Quantum bond vibrations in an acyclic C₁₄H₁₆²⁺ skeleton

In a Su–Schrieffer–Heeger model without Coulomb terms, 12 π electrons in all, each of spin ½, move on 14 carbon atoms, bonded along 1–2–3–4–5–6–7–8–9, 3–13–14, 4–11–12, 7–10. The one-electron matrix h has −t on each of the 13 bonds, and each t is the coordinate of its own untruncated oscillator, with the potential (t − 1)²/κ and the quantum ω. In units of an unstrained bond's hopping, κ = 0.5 and ω = 0.05. Enclose the ground energy E, counted from the free oscillators' zero-point energy.

Bounds are rounded outwards (lower ones down, upper ones up), and both terms of a bond's energy are rounded so as to lower it. The tables' gaps come from the printed numbers.

At t = 1, det(x + h) = (x − 1)²(x + 1)²(x¹⁰ − 11x⁸ + 40x⁶ − 53x⁴ + 18x² − 1). The occupied Hückel levels are −2.202, −1.900, −1.439, −1.000, −1.000, −0.633, which before rounding give −16.349. A Lewis structure that doubles 1–2, 3–4, 5–6, 7–10, 8–9, 11–12, at t = 1.5, gives E ≤ −6·2.5 = −15.

At any geometry the electrons' energy is at least −tr|X| − 2μ, with X = h − μ, and tr|X| ≤ tr(A + XA⁻¹X)/2 for every matrix A > 0. That is quadratic in the t's, so H lies above a set of softened harmonic oscillators. For μ = 0 and a diagonal A, each atom adds −A/2. A bond gains −ct², with c the mean of 1/A on its two atoms, and its ground energy is −c/(1 − κc) + (ω/2)(√(1 − κc) − 1).
A = 1.9, as in McClelland's bound, gives E ≥ −14·0.95 − 13(0.7143 + 0.0036) = −22.6327. Better, take A = 1.4 on the five atoms with one bond, 1.9 on the six atoms with two bonds and 2.3 on the three atoms with three bonds:
four bonds of type 1–2: c = 165/266, 1 − κc = 367/532, energy −0.8992 − 0.0043
one bond of type 1–3: c = 185/322, 1 − κc = 459/644, energy −0.8062 − 0.0039
one bond of type 2–2: c = 10/19, 1 − κc = 14/19, energy −0.7143 − 0.0036
six bonds of type 2–3: c = 210/437, 1 − κc = 332/437, energy −0.6326 − 0.0033
one bond of type 3–3: c = 10/23, 1 − κc = 18/23, energy −0.5556 − 0.0029
So E ≥ −(5·1.4 + 6·1.9 + 3·2.3)/2 − 4·0.9035 − 1·0.8101 − 1·0.7179 − 6·0.6359 − 1·0.5585 = −22.1659.

From above, relaxing the bonds to t = 1 + κp, with p the bond order, moves the levels to −2.80, −2.45, −1.94, −1.41, −1.41, −0.95, at an elastic cost of 2.779. From the unrounded levels, that determinant gives E ≤ −19.106, and mixing in states with one phonon and one electron–hole pair gives E ≤ −19.125 (20 ms). The unrounded levels' HOMO–LUMO gap goes from 0.371 to 0.591. The tables give upper minus lower bound relative to the upper bound's gain over Hückel, here 2.776. The choice A = |X|, with μ at the Fermi level, makes the inequality exact at one geometry. At the relaxed one its diagonal is 1.33, 1.81, 1.95, 1.98, 1.71, 1.66, 2.10, 1.78, 1.38, 1.21, 1.80, 1.34, 1.81, 1.33. The first two rows are worked above, and each later bound is a separate certificate with a full matrix A.
A | E ≥ | gap
a number | −22.6327 | 126%
by number of bonds | −22.1659 | 110%
|X| with every t ≈ 1.31 | −19.630 | 18%
|X| at the relaxed geometry | −19.203 | 2.8%
optimized (20 ms) | −19.201 | 2.7%

At the relaxed geometry the comparison potential touches the true one and is convex, so for classical nuclei that geometry is the global minimum (to 10⁻⁶ in energy). The optimized A leaves frequencies of 0.54, 0.60, 0.62, 0.63, 0.64, 0.66, 0.71, 0.75, 0.79, 0.81, 0.83, 0.85, 0.86 times ω. Against the determinant it loses 0.095, 2.3% of that in the potential's minimum and 97.7% in zero-point energy, while the phonon admixture gains 0.019. Uncertified:
bonds | Hückel p | relaxed t | mean t in the lower bound
1–2, 13–14 | 0.80 | 1.41 | 1.41
2–3, 3–13, 6–7 | 0.53 | 1.26 | 1.26
3–4 | 0.40 | 1.19 | 1.19
4–5 | 0.61 | 1.32 | 1.31
4–11 | 0.49 | 1.23 | 1.23
5–6 | 0.64 | 1.31 | 1.32
7–8 | 0.41 | 1.18 | 1.18
7–10 | 0.70 | 1.37 | 1.37
8–9 | 0.90 | 1.47 | 1.46
11–12 | 0.83 | 1.43 | 1.43

one change | range of relaxed t | E ≥, relaxed A | E ≥, optimized A | E ≤ | gap
ω = 0.03 | as above | −19.165 | −19.164 | −19.117 | 1.7%
ω = 0.3 | as above | −19.686 | −19.625 | −19.202 | 15%
ω = 0.5 | as above | −20.072 | −19.930 | −19.251 | 23%
ω = 1 | as above | −21.038 | −20.622 | −19.344 | 43%
κ = 0.1 | 1.04 to 1.09 | −16.919 | −16.919 | −16.901 | 3.3%
κ = 0.2 | 1.08 to 1.18 | −17.489 | −17.489 | −17.455 | 3.1%
κ = 0.3 | 1.11 to 1.28 | −18.060 | −18.059 | −18.010 | 3.0%
κ = 1.2 | 1.35 to 2.15 | unstable | −23.241 | −23.065 | 2.6%
κ = 1.5 | 1.40 to 2.44 | unstable | −25.017 | −24.771 | 2.9%